Hydrogen in a hard sphere with a field gradient and a magnetic field

In atomic units and without spin, H = ½(p + A)² − 1/r + 10(2z² − x² − y²), with A = 4(−y, x, 0), in the continuum ball r < 1, with ψ = 0 at its wall. Enclose E, the lowest level with L_z = −1 and odd parity in z. Levels are counted within that sector.

Bounds are rounded outwards (lower ones and floors down, upper ones up). Gaps come from the printed numbers.

Split off U = 10(2z² − x² − y²) + 8(x² + y²), which is at least −10 in the ball. The rest, including 4L_z, separates, and local energies bound its first levels:
level | orbital | at least | with U = −10
1 | 3d | 10.96 | 0.96
2 | 5g | 28.03 | 18.03
3 | 4d | 35.31 | 25.31
4 | 7i | 49.91 | 39.91

Try f = r²(1 − r)Y(2, −1), where Y(ℓ, m) are normalized spherical harmonics with Condon–Shortley signs.
  (2z² − x² − y²)Y(2, −1) = r²[(2/7)Y(2, −1) + (2√6/7)Y(4, −1)], and ⟨r²⟩ = 28/55.
  (x² + y²)Y(2, −1) = r²[(4/7)Y(2, −1) − (2√6/21)Y(4, −1)], and ⟨r²⟩ = 28/55.
With ⟨½p²⟩ = 18 and ⟨1/r⟩ = 3/2, E ≤ 18 − 1.5 − 4 + 16/11 + 128/55 ≤ 16.29, and the variance is 163.8. Temple's bound E ≥ ⟨H⟩ − variance/(ρ − ⟨H⟩) needs a floor ρ under level 2 but above ⟨H⟩, and 18.03 is one.

To raise it, replace U by sU − 10(1 − s), so that every level rises with s. A floor ρ for one level then stays valid at larger s. There, each negative root of (H − ρ)v = μ(H − ρ)²v in a basis gives a floor ρ + 1/μ for one of the levels below (Lehmann). With 56 polynomials, and each s chosen beforehand from their Ritz values:
s | floor used | new floors, from level 1 | seconds, given the matrices
1 | 39.91 for level 4 | 13.82, 32.04, 38.31 | 0.003
With ρ = 32.04 as the floor for level 2, the single function f gives about 16.282 − 163.8/15.76, so E ≥ 5. Four orthogonal functions, each normalized, do better:
function | row of H | row of H² | coefficient
r²(1 − r)Y(2, −1) | 16.282, 8.244, 2.781, 0 | 428.890, 902.049, 172.050, 86.207 | 100
r²(1 − r)(r − 7/10)Y(2, −1) | 8.244, 45.710, 1.725, 2.133 | 902.049, 3880.226, 225.173, 383.935 | −23
r⁴(1 − r)Y(4, −1) | 2.781, 1.725, 39.088, 19.094 | 172.050, 225.173, 2473.048, 4600.130 | −10
r⁴(1 − r)(r − 11/14)Y(4, −1) | 0, 2.133, 19.094, 88.691 | 86.207, 383.935, 4600.130, 16552.817 | 3
That mixture has ⟨H⟩ ≈ 147576.715/10638 ≈ 13.873, ⟨H²⟩ ≈ 2070607.257/10638 ≈ 194.643 and variance 2.18, so 13.75 ≤ E ≤ 13.88.

Lehmann's lower bound is Temple's for the best mixture. Here it and Ritz's upper bound use polynomials in r, x, y and z that vanish at the wall, and Δ ≈ 18.2 is the distance to level 2.
degree | functions | Lehmann from 18.03 | Lehmann from 32.04 | Ritz | gap/Δ | seconds, given the matrices
3 | 1 | −78 | 5 | 17 | 0.66 | 0.003
4 | 2 | 12.2 | 13.72 | 14.13 | 0.023 | 0.003
5 | 4 | 12.6 | 13.74 | 13.93 | 0.010 | 0.003
6 | 6 | 13.755 | 13.8217 | 13.8297 | 4.4e-4 | 0.003
7 | 9 | 13.798 | 13.8249 | 13.8268 | 1.0e-4 | 0.004
9 | 16 | 13.82532 | 13.825500 | 13.825515 | 8.2e-7 | 0.005

The best function has ⟨2z² − x² − y²⟩ ≈ 0.0422 (f has 0.145) and ⟨x² + y²⟩ ≈ 0.265 (f has 0.291), and its largest weights are 0.9845 on Y(2, −1), 0.0154 on Y(4, −1), 7.8e-5 on Y(6, −1) and 1.8e-7 on Y(8, −1) (uncertified).

Scaling the applied fields:
factor | steps in s | level 2's floor before | after | lower | upper
0.1 | 0 | 30.63 | 30.63 | 14.7049 | 14.7050
0.3 | 1 | 27.83 | 31.67 | 14.2687 | 14.2688
0.7 | 1 | 22.23 | 31.66 | 13.7964 | 13.7965
1 | 1 | 18.03 | 32.04 | 13.8255 | 13.8256
1.3 | 2 | 13.83 | 32.76 | 14.1937 | 14.1938